Moment hierarchy for the spin-1 Heisenberg model on a modulated simple cubic lattice, J = (1, 0.3, −1)

Spins 1 sit on an infinite simple cubic lattice with a periodic pattern of couplings. Its 3D cell has four sites (A1 to A3, B), and B(1,1,1) is B shifted by (1,1,1) cells. Each cell's twelve bonds form three symmetry classes:
class 1, J₁ = 1: A1–B(1,1,1), A2–B, A3–B (making three-arm stars)
class 2, J₂ = 0.3: A1–B(1,0,0), A2–B(1,1,0), A3–B(1,0,1) (making three-arm stars)
class 3, J₃ = −1: A1–A2, A1–A2(1,0,1), A1–A3, A1–A3(1,1,0), A2–A3(0,1,0), A2–A3(0,0,−1) (making a connected net)
H = Σ J Sᵢ·Sⱼ counts each bond once, with ħ = 1. Bound the ground-state energy per site, e.

Bounds and proved ranges are rounded outwards (lower ends down, upper ends up), and a tiny safety margin can shift even round values. Gaps and percentages come from the printed numbers.

Let c₁, c₂, c₃ be the means of ⟨S·S⟩ over each class. Then e = 0.75 c₁ + 0.225 c₂ − 1.5 c₃. Squares give a first bound. Their four-spin terms cancel by S×S = iS, and an unbonded pair is given its extreme S·S.
Let S be B's spin, and L₁ the sum over A1(−1,−1,−1), A2, A3 and L₂ the sum over A1(−1,0,0), A2(−1,−1,0), A3(−1,0,−1). For U = −4.69 S − L₁ − 0.28 L₂ + iS×(L₁ + 0.28 L₂) and V = 4.69 + S·(L₁ + 0.28 L₂),
  0 ≤ U†·U + V² = 65.9883 + 25.14 S·L₁ + 7.644 S·L₂ + 3L₁² + 1.68 L₁·L₂ + 0.2352 L₂².
On average S·L₁ = 3c₁, S·L₂ = 3c₂, L₁² ≤ 12, L₁·L₂ ≤ 9 and L₂² ≤ 12, so 75.42 c₁ + 22.932 c₂ ≥ −119.9307.
Multiplying by 0.009944 gives e ≥ −1.1926 + R, with the remainder R = 0.00003 c₁ − 0.00304 c₂ − 1.5 c₃ (rounded away from zero). Since c₁ ≥ −2, c₂ ≤ 1 and c₃ ≤ 1, R ≥ −1.5031. So e ≥ −2.6957.

Any state bounds e from above. These repeat a unit along the given cell vectors, perhaps with commuting or disjoint gates on top, so that interval arithmetic can evaluate them on the infinite lattice.
optimized unit | repeated by | e ≤
four unentangled spins | (1,0,0) (0,1,0) (0,0,1) | −2.475 + 10⁻⁶
four spins with 12 commuting gates exp(−iθSᶻSᶻ), one a bond, in local axes | (1,0,0) (0,1,0) (0,0,1) | −2.5707
one 8-site cluster | (1,1,0) (1,0,1) (0,1,1) | −2.5679
one 8-site cluster joined by two 3-site gates | (1,1,0) (1,0,1) (0,1,1) | −2.5696

The matrix ⟨P†Q⟩ over any list of operators is positive semidefinite in every state. A ground state averaged over symmetries keeps its energy, so entries can be equated under translations and 6 point operations, and many vanish or coincide by spin symmetries and time reversal. Optimizing over the remaining entries, or moments, is a semidefinite program, whose dual certificate is verified in interval arithmetic. Lists are centred on A1 and B, with 1 included, and reach is the sum of an operator's sites' distances from the centre, in bonds. For example, with A1, B(1,1,1), B(1,0,0) as sites 0 to 2, the matrix's real part, summed over components, includes
P \ Q | S₀ | S₁ | S₂ | iS₀×S₁ | iS₀×S₂
S₀ | 2 | c₁ | c₂ | −c₁ | −c₂
S₁ | c₁ | 2 | ⟨S₁·S₂⟩ | c₁ | 0
S₂ | c₂ | ⟨S₁·S₂⟩ | 2 | 0 | c₂
iS₀×S₁ | −c₁ | c₁ | 0 | 4 − c₁ − ⟨(S₀·S₁)²⟩ | 2⟨S₁·S₂⟩ − Re⟨(S₀·S₁)(S₀·S₂)⟩
iS₀×S₂ | −c₂ | 0 | c₂ | 2⟨S₁·S₂⟩ − Re⟨(S₀·S₁)(S₀·S₂)⟩ | 4 − c₂ − ⟨(S₀·S₂)²⟩

rung | operators added (how many at each centre) | moments | e ≥ | relative gap to −2.5707 | uncertified c₁, c₂, c₃ | seconds
1 | Sᵢ to reach 1 (7+7) | 12 | −4.9501 | 93% | −2.00, −2.00, 2.00 | <0.1
2 | Sᵢ to reach 2 (25+25) | 55 | −4.9501 | 93% | −2.00, −2.00, 2.00 | <0.1
3 | Sᵢ·Sⱼ on bonds to reach 1 (6+6) | 71 | −4.9501 | 93% | −2.00, −2.00, 2.00 | <0.1
4 | Sᵢ×Sⱼ on bonds to reach 1 (6+6) | 71 | −2.6445 | 2.9% | −1.26, −1.02, 0.98 | <0.1
5 | rank-2 SᵢSⱼ on bonds to reach 1 (6+6) | 71 | −2.6445 | 2.9% | −1.26, −1.02, 0.98 | <0.1
6 | products of spins two steps apart to reach 2 (99+99) | 766 | −2.6066 | 1.4% | −1.22, −1.01, 0.98 | 0.3
7 | three-spin products to reach 2 (60+60) | 969 | −2.6030 | 1.3% | −1.22, −1.01, 0.98 | 0.6
8 | Sᵢ to reach 3 (63+63); Sᵢ·Sⱼ on bonds to reach 5 (114+114); Sᵢ×Sⱼ on bonds to reach 3 (36+36); rank-2 SᵢSⱼ on bonds to reach 3 (36+36) | 4339 | −2.5959 | 0.98% | −1.21, −1.00, 0.98 | 17
Rank 2 is the symmetric traceless part of the tensor product, and pairs two steps apart get all three products. Three-spin products live on connected triples, as Sᵢ(Sⱼ·Sₖ) and Sᵢ·(Sⱼ×Sₖ). The levels of a bond require −c₃ ≥ −1, but rungs 1, 2 and 3 have −2.00, −2.00 and −2.00. Rung 4 has −0.98. Here and below, a list inherits the bound of any list that it contains, where that is higher than its own solve gave.

Starting from rung 7's −2.6030, each group of operators is either dropped or extended by one shell, and the extensions' gains were used to choose rung 8:
operators | e ≥ if dropped | next reach (how many) | moments | e ≥ if extended
Sᵢ | −2.6465 | 3 (63+63) | 2234 | −2.5984
Sᵢ·Sⱼ on bonds | −2.6147 | 3 (36+36) | 1488 | −2.6023
Sᵢ×Sⱼ on bonds | −2.6427 | 3 (36+36) | 1971 | −2.6003
rank-2 SᵢSⱼ on bonds | −2.6030 | 3 (36+36) | 2426 | −2.6030
products of spins two steps apart | −2.6368 | not run | – | –
three-spin products | −2.6066 | not run | – | –
Dropping Sᵢ costs most, 0.0435 or 135% of that rung's gap. Of the extensions that were run, that of Sᵢ gains most, 0.0046 or 14% of that rung's gap.

Rung 8 raises the −2.6957 worked out above to −2.5959, with a separate certificate that isn't printed. So −2.5959 ≤ e ≤ −2.5707, which is 0.0957 to 0.1209 below the unentangled state's −2.475. Quantum Monte Carlo on 864 sites at temperature 1/20 gives an uncertified −2.5864 ± 0.0004, 38% of the way from the lower bound to the upper. Minimizing and maximizing a mean under rung 7 and e ≤ −2.5707 bounds it too.
symmetry-averaged mean | rung 8, uncertified | best trial state | proved range
c₁ | −1.210 | −1.184 | −1.289 to −1.108
c₂ | −1.004 | −1.006 | −1.147 to −0.822
c₃ | 0.975 | 0.971 | 0.932 to 0.998
S·S on A1–B (2 steps) | −0.984 | not run | −1.121 to −0.801
S·S on A1–A2(1,0,0) (2 steps) | 0.975 | not run | ≥ 0.894
S·S on A1–A1(1,0,0) (3 steps) | 0.972 | not run | ≥ 0.772
S·S on A1–A1(0,1,0) (3 steps) | 0.974 | not run | not run
S·S on A1–A2(−1,0,0) (4 steps) | 0.971 | not run | not run

At other values of the spin S, rung 7 and a state with commuting gates, its repeating unit and angles chosen afresh for each row, give these bounds, beside the rung's uncertified means, all divided by S²:
S | e/S² ≥ | e/S² ≤ | relative gap | c₁ | c₂ | c₃ | S·S on A1–B
1/2 | −2.7570 | −2.6836 | 2.7% | −1.49 | −1.00 | 0.95 | −0.93
3/2 | −2.5573 | −2.5372 | 0.79% | −1.14 | −1.01 | 0.98 | −0.99
2 | −2.5356 | −2.5210 | 0.58% | −1.10 | −1.01 | 0.99 | −1.00
5/2 | −2.5230 | −2.5115 | 0.46% | −1.08 | −1.01 | 0.99 | −1.00
3 | −2.5147 | −2.5053 | 0.38% | −1.07 | −1.00 | 0.99 | −1.00